BH⁵⁺ at a bond length of 2, lowest π state: a short moment bootstrap, with its complete proof

An electron moves around two fixed nuclei on the z axis: A, of charge 5, at z = −1, and B, of charge 1, at z = 1. The boron nucleus is A, not B. The electron's distances are a from A and b from B. E is the lowest level with angular momentum 1 about the z axis. In atomic units, without the constant Coulomb energy between A and B,
  H = −∇²/2 + V, with V = −5/a − 1/b.
A large variational calculation gives a computed E, which guides the searches but is not used in the proofs. The task is to bound E from both sides without a basis set, by a proof that can be checked by hand.

The configurations are |a − b| ≤ 2 ≤ a + b. Let c = (a² + b² − 4)/(2ab), the cosine of the angle between the directions to A and B. The lowest state is unique and has no nodes beyond those that its symmetry forces, so it is χ times a function of a and b, where χ = x + iy. As ∇²χ = 0, ∇²(χf) = χΔf, where Δf = ∇²f + 2∇χ·∇f/χ. Then
  |∇a|² = 1, |∇b|² = 1, ∇a·∇b = c, Δa = 4/a, Δb = 4/b.

Let ψ be the lowest state, ⟨X⟩ the mean of X with weight |ψ|², and g = ∇ ln(ψ/χ). For any function f, ⟨f(H − E)⟩ = 0, which after integrating by parts reads
  ⟨f|g|²/2 + f(V − E) − Δf/4⟩ = 0.
For any vector field Y, integrating by parts gives
  ⟨Y·g + div Y/2⟩ = 0,
where div includes the weight |χ|², so that div(h∇v) = ∇h·∇v + hΔv. Here Y and ∇f must stay bounded near the charges, have no jumps, and grow at most like a power, so that no boundary term is left. The bootstrap keeps a few of these identities, forgets that they come from a wave function, and allows any probability distribution of the configuration and of g that satisfies them. The bound is the lowest energy of any allowed distribution. An identity that this distribution already satisfies can't improve it alone. One that it violates may not either, if other distributions tie with it. To prove a bound, add the identities with multipliers, so that f and Y become sums. Completing the square in g gives
  ⟨f(V − E) − Δf/4 + div Y/2 − |Y|²/(2f)⟩ ≤ 0, provided that f ≥ 0.
So if the function in these brackets is nowhere negative with E₀ in place of E, then (E − E₀)⟨f⟩ ≥ 0, and E ≥ E₀. “Proved” means that this was verified rigorously for all configurations by Bernstein subdivision. Proved bounds are rounded outwards, the window comes from the printed bounds, and its percentage is rounded up. Limits are for ε → 0⁺, and a vanishing probability can still add to a mean that is large there. The distributions are rounded, so they meet even the kept identities only to within about 3% of their terms.

Each round scans a list of 18 simple identities for single additions, taking each f with its matching Y. It also looks for groups, by adding all the identities up to some degree and, if they gain, dropping the least useful in turn. It sets aside additions that gain too little, are numerically doubtful, or would bring more than 6 new identities or 11 in all. Of the rest it keeps the one with the largest estimate of ln(old gap/new gap)/(n + 1), even if another has a better bound. Here n is the number of identities added, and the gap is to the computed E. Any other additions shown are picked afterwards, and only if their bounds are worse and don't nearly tie. The tests on the distributions also come afterwards, and play no part in the choice.

Start with (1), (2) and (3):
  (1) f = 1: ⟨|g|²⟩/2 − 5⟨1/a⟩ − ⟨1/b⟩ − E = 0.
  (2) Y = ∇a: ⟨∇a·g⟩ + 2⟨1/a⟩ = 0.
  (3) Y = ∇b: ⟨∇b·g⟩ + 2⟨1/b⟩ = 0.
With f = 1 and Y = 2.5∇a + 0.5∇b, E ≥ −4.5 is proved.
The allowed distribution with the lowest energy is about this one (computed), which no wave function has:
  probability 1 at a = 1, b = 3 (on the axis, on the side of A), with g = −2.5∇a − 0.5∇b
  probability 1.2ε at a = 2 + ε, b = ε (at B), with g = −2.5∇a − 0.5∇b
  probability 0.5ε at a = ε, b = 2 + ε (at A), with g = −2.5∇a − 0.5∇b

Round 1. Some of the candidate identities, tested on this distribution with E = −4.5:
  (4) f = a: ⟨a|g|²⟩/2 − ⟨1/a⟩ − 5 − ⟨a/b⟩ − E⟨a⟩ = 0.
    Here the left side is 4.50 − 1.50 − 5.00 − 2.73 + 4.50 ≈ −0.23.
  (5) Y = a∇a: ⟨a∇a·g⟩ + 5/2 = 0.
    Here the left side is −3.00 + 2.50 ≈ −0.50.
  (6) Y = a∇b: ⟨a∇b·g⟩ + 2⟨a/b⟩ + ⟨c⟩/2 = 0.
    Here the left side is −3.00 + 5.47 + 0.50 ≈ 2.97.
  (7) f = ab: ⟨ab|g|²⟩/2 − ⟨a/b⟩ − ⟨b/a⟩ − ⟨a⟩ − 5⟨b⟩ − ⟨c⟩/2 − E⟨ab⟩ = 0.
    Here the left side is 13.5 − 2.7 − 4.0 − 1.0 − 15.0 − 0.5 + 13.5 ≈ 3.8.
  (8) Y = ab∇a: ⟨ab∇a·g⟩ + 5⟨b⟩/2 + ⟨ac⟩/2 = 0.
    Here the left side is −9.00 + 7.50 + 0.50 ≈ −1.00.
  (9) Y = ab∇b: ⟨ab∇b·g⟩ + 5⟨a⟩/2 + ⟨bc⟩/2 = 0.
    Here the left side is −9.00 + 2.50 + 1.50 ≈ −5.00.
  (10) f = a²: ⟨a²|g|²⟩/2 − 5/2 − ⟨a²/b⟩ − 5⟨a⟩ − E⟨a²⟩ = 0.
    Here the left side is 4.50 − 2.50 − 5.13 − 5.00 + 4.50 ≈ −3.63.
  (11) Y = a²∇a: ⟨a²∇a·g⟩ + 3⟨a⟩ = 0.
    Here the left side is −3.00 + 3.00 ≈ 0.00.
  (12) Y = a²∇b: ⟨a²∇b·g⟩ + 2⟨a²/b⟩ + ⟨ac⟩ = 0.
    Here the left side is −3.0 + 10.3 + 1.0 ≈ 8.3.
  (13) f = b: ⟨b|g|²⟩/2 − ⟨1/b⟩ − 1 − 5⟨b/a⟩ − E⟨b⟩ = 0.
    Here the left side is 13.5 − 1.5 − 1.0 − 20.0 + 13.5 ≈ 4.5.
  (14) Y = b∇a: ⟨b∇a·g⟩ + 2⟨b/a⟩ + ⟨c⟩/2 = 0.
    Here the left side is −9.00 + 8.00 + 0.50 ≈ −0.50.
  (15) Y = b∇b: ⟨b∇b·g⟩ + 5/2 = 0.
    Here the left side is −9.00 + 2.50 ≈ −6.50.
Adding identities to those kept so far would give (computed):
  (4), (5) and (6): E ≥ −3.79
  (7), (8) and (9): no gain (meaning under about 1% of what is left to gain)
  (10), (11) and (12): E ≥ −3.70
  (13), (14) and (15): E ≥ −3.74
  (5), (13) and (14): E ≥ −3.65
Keep (5), (13) and (14). Leaving one of them out would give, for example (computed):
  (5) and (13) alone: no gain
With none left out, the optimum is near f = 1 + 3.39b and Y = (0.86 − 0.163a + 9.3b)∇a + 2.63∇b.
The search goes on, and adds identities in two more rounds. A short proof is then sought for each round in turn, from the last back, and this is the latest round that gives one. The best bound proved along the way, by Bernstein subdivision, is E ≥ −3.6196, with f = 1 + 0.642b + 0.0023a² and Y = (2.31 + 0.03a + 1.7b − 0.08a²)∇a + (0.486 − 0.002b + 0.086a²)∇b.

No short proof is found for E₀ = −3.66, so settle for E₀ = −3.67. Try larger and larger scales for the multipliers, rounding them to whole numbers one at a time and optimizing the rest again. The shortest proof found has f = 10 + 40b and Y = (5 − 2a + 110b)∇a + 31∇b. Then
  Δf = 160/b
  div Y = 20/a + 124/b − 10 + 440b/a + 110c
  |Y|² = (5 − 2a + 110b)² + 961 + 62c(5 − 2a + 110b)
  U = f(V − E₀) − Δf/4 + div Y/2 = −40/a + 12/b − 8.3 + 20b/a + 146.8b + 55c
No term of f is negative, so it remains to show that 2fU ≥ |Y|². Multiply by D = 5ab, which is positive:
  2DU = −1100 + 120a − 400b + 275a² − 83ab + 475b² + 1468ab²
  D|Y|² = −3100 + 1240a − 68200b + 775a² + 4930ab + 775b² − 310a³ + 16950a²b + 5190ab² + 17050b³ + 20a³b − 2200a²b² + 60500ab³
  N = D(2fU − |Y|²) = −7900 − 40a + 20200b + 1975a² − 960ab − 12025b² + 310a³ − 5950a²b + 6170ab² + 1950b³ − 20a³b + 2200a²b² − 1780ab³
Put a = 2 − 2v + w and b = 2v + w, with 0 ≤ v ≤ 1 and w ≥ 0. Then
  N = 2400 − 34520v + 5900w + 151800v² + 21120vw − 12050w² − 183680v³ − 51200v²w + 30560vw² + 7600w³ + 64000v⁴ + 28160v³w − 17600v²w² − 7040vw³ + 400w⁴
    = 390(1 − v)²(2 − 13v)² + 4450w(1 − v)(1 − w)² + 198(1 − v)(2 − 13v)² + 63w(5 − 5v − 10w + 11vw)²/2 + v(1 − v)(2002v² + 14135w² + 4000w³) + 4(1 − v)²(12 + 16v + 23v² + 6750vw) + 1325w/2 + 145vw + 4025v²w/2 + 910vw² + 1160v³w + 340vw³ + 400w⁴ + 377v²w³/2
In the final forms, every term is a product of squares and of factors that are nonnegative in the allowed ranges, so N ≥ 0 everywhere, and E ≥ −3.67.

For an upper bound, try ψ = χP exp(−S), with S = α(a + b) and P a polynomial. With the parameters optimized (computed), a constant polynomial gives −2.6394. Add up to three more terms, one at a time, for as long as each closes at least 5% of the gap to the computed E and leaves the working short.
For the first of them, 13 candidates are tried. The best, and a few of those that do clearly worse, would give:
  a⁴: −2.6739
  b⁴: −3.5385
  b: −3.1182
  (a − b)³: −3.0038
  ab: −2.6440
Keep b⁴.
The other 12 are tried for the next term, and are listed in the same way:
  (a − b)⁴: −3.5403
  (a − b)²: −3.5389
  b: −3.5392
  a: −3.5425
  b³: −3.5478
Keep b³.
The other 11 are tried for the next term, and are listed in the same way:
  a: −3.5573
  b²: −3.5723
  a²: −3.5541
  ab: −3.5495
  a⁴: −3.5503
Keep b².

Take S = 7(a + b)/3 and P = 1 − 5b⁴ + 12b³ − 11b². By the variational principle E ≤ ⟨WP² + |∇P|²/2⟩/⟨P²⟩, where ⟨X⟩ is now the mean of X with weight |χ|² exp(−2S). Here
  W = V + ΔS/2 − |∇S|²/2 = −1/(3a) + 11/(3b) − 49(1 + c)/9
  P² = 1 − 22b² + 24b³ + 111b⁴ − 264b⁵ + 254b⁶ − 120b⁷ + 25b⁸
  |∇P|²/2 = 242b² − 792b³ + 1088b⁴ − 720b⁵ + 200b⁶
Put a = λ + μ and b = λ − μ. The volume element times |χ|² is proportional to (1 − μ²)(λ² − 1)(λ² − μ²), with μ from −1 to 1 and λ from 1 to ∞. Every integrand is then a polynomial times exp(−kλ), and the integrals Aₙ of λⁿ exp(−kλ) obey Aₙ = A₀ + nAₙ₋₁/k.
With the exact means, ⟨P²⟩ ≈ 195.767 and ⟨WP² + |∇P|²/2⟩ ≈ −699.087, which proves E ≤ −3.5710.

Together, −3.67 ≤ E ≤ −3.5710, a window of 0.099. The continuum for this symmetry starts at 0, so the state is bound, and the window is at most 2.8% of its binding energy.